Bottom of the lowest band, from local energies, in a square lattice with plane group p4gm

A particle in the infinite continuum has H = −∇² + V, where

V = 0.8 C₁
C₁ = sin 2x sin y − sin x sin 2y

Lengths are in units of a/2π and energies of (2πħ/a)²/2m, for a square of side a. Reciprocal vectors G = (h, j) have integer entries, and |G|² = h² + j². Bound the least energy E₀, which is measured from V's mean.

Bounds are rounded outwards (lower ones down, upper ones up). Percentages come from the printed numbers.

Term by term V ≥ −(0.8×2) = −1.6, and subdividing the cell proves V ≥ v = −1.24. To improve on E₀ ≥ −1.24, write H = (∇ + ∇S)†·(∇ + ∇S) + ε, with S real and periodic. Here ε = V + ∇²S − |∇S|² is the local energy of exp(−S). The first term is nonnegative and annihilates exp(−S), so min ε ≤ E₀ ≤ max ε (Barta).

Build S from C₁. Each symmetrized wave C below has −∇²C = tC, so its coefficient in ∇Cᵢ·∇Cⱼ is that in CᵢCⱼ times (tᵢ + tⱼ − t)/2.

wave | t | size at most
C₁ | 5 | 2
C₂ = cos x cos y | 2 | 1
C₃ = cos 2x + cos 2y | 4 | 2
C₄ = cos 3x cos y + cos x cos 3y | 10 | 2
C₅ = cos 4x + cos 4y | 16 | 2
C₆ = cos 3x cos 3y | 18 | 1
C₇ = cos 4x cos 2y + cos 2x cos 4y | 20 | 2

C₁² = 1/2 − (1/2) C₂ − (1/4) C₃ + (1/2) C₄ − (1/4) C₅ − (1/2) C₆ + (1/4) C₇, so |∇C₁|² = 5/2 − 2 C₂ − (3/4) C₃ + (3/4) C₅ + 2 C₆ − (5/4) C₇

For S = s₁C₁, ε has mean −2.5 s₁², and its terms include C₁ times 0.8 − 5 s₁.

The coefficient 0.16 would make ∇²S cancel V. Taking just that, S = 0.16 C₁ gives
ε = −0.064 + 0.0512 C₂ + 0.0192 C₃ − 0.0192 C₅ − 0.0512 C₆ + 0.032 C₇.
The waves add up to at most 0.24320 in size, so E₀ ≥ −0.3072.

Tuned for the true minimum, S = 0.15 C₁ gives
ε = −0.05625 + 0.05 C₁ + 0.045 C₂ + 0.016875 C₃ − 0.016875 C₅ − 0.045 C₆ + 0.028125 C₇.
At (π/2, π/2), ε ≈ −0.1800, and subdivision proves −0.1880 ≤ ε ≤ 0.077 everywhere.

Since min ε is concave in S, it can be maximized numerically, and then proved by subdivision. The listed waves join S in order of their terms' sizes in the last ε above. The shortfall is measured from the upper end of −0.0642778 ≤ E₀ ≤ −0.0642777, which Ritz's method and a Schur complement give in 489 fully symmetric functions (the ground state is positive, so it has that symmetry).

waves in S | rounded coefficient of C₁ | E₀ ≥ | relative shortfall | time
C₁ | 0.15 | −0.1870 | 191% | 26 ms
+ C₂, C₇ | 0.16 | −0.1251 | 95% | 30 ms
+ C₃, C₄, C₅, C₆ | 0.16 | −0.0736 | 15% | 79 ms
+ 7 more from the previous row's ε | 0.16 | −0.06499 | 1.1% | 0.2 s
+ 14 more from the previous row's ε | 0.16 | −0.064328 | 0.078% | 0.6 s

Add one wave to C₁ and optimize again. C₃ with a rounded coefficient of 0.0025 gives E₀ ≥ −0.1674 (removing 16% of the shortfall), C₅ with −0.0028 gives −0.1540 (27%) and C₇ with 0.0029 gives −0.1251 (50%). C₂, C₄ and C₆ each remove little or nothing.

Second-order perturbation theory gives −0.8²×(1/2)/5 ≈ −0.06400, which is provably too high, by about 0.43% of |E₀|.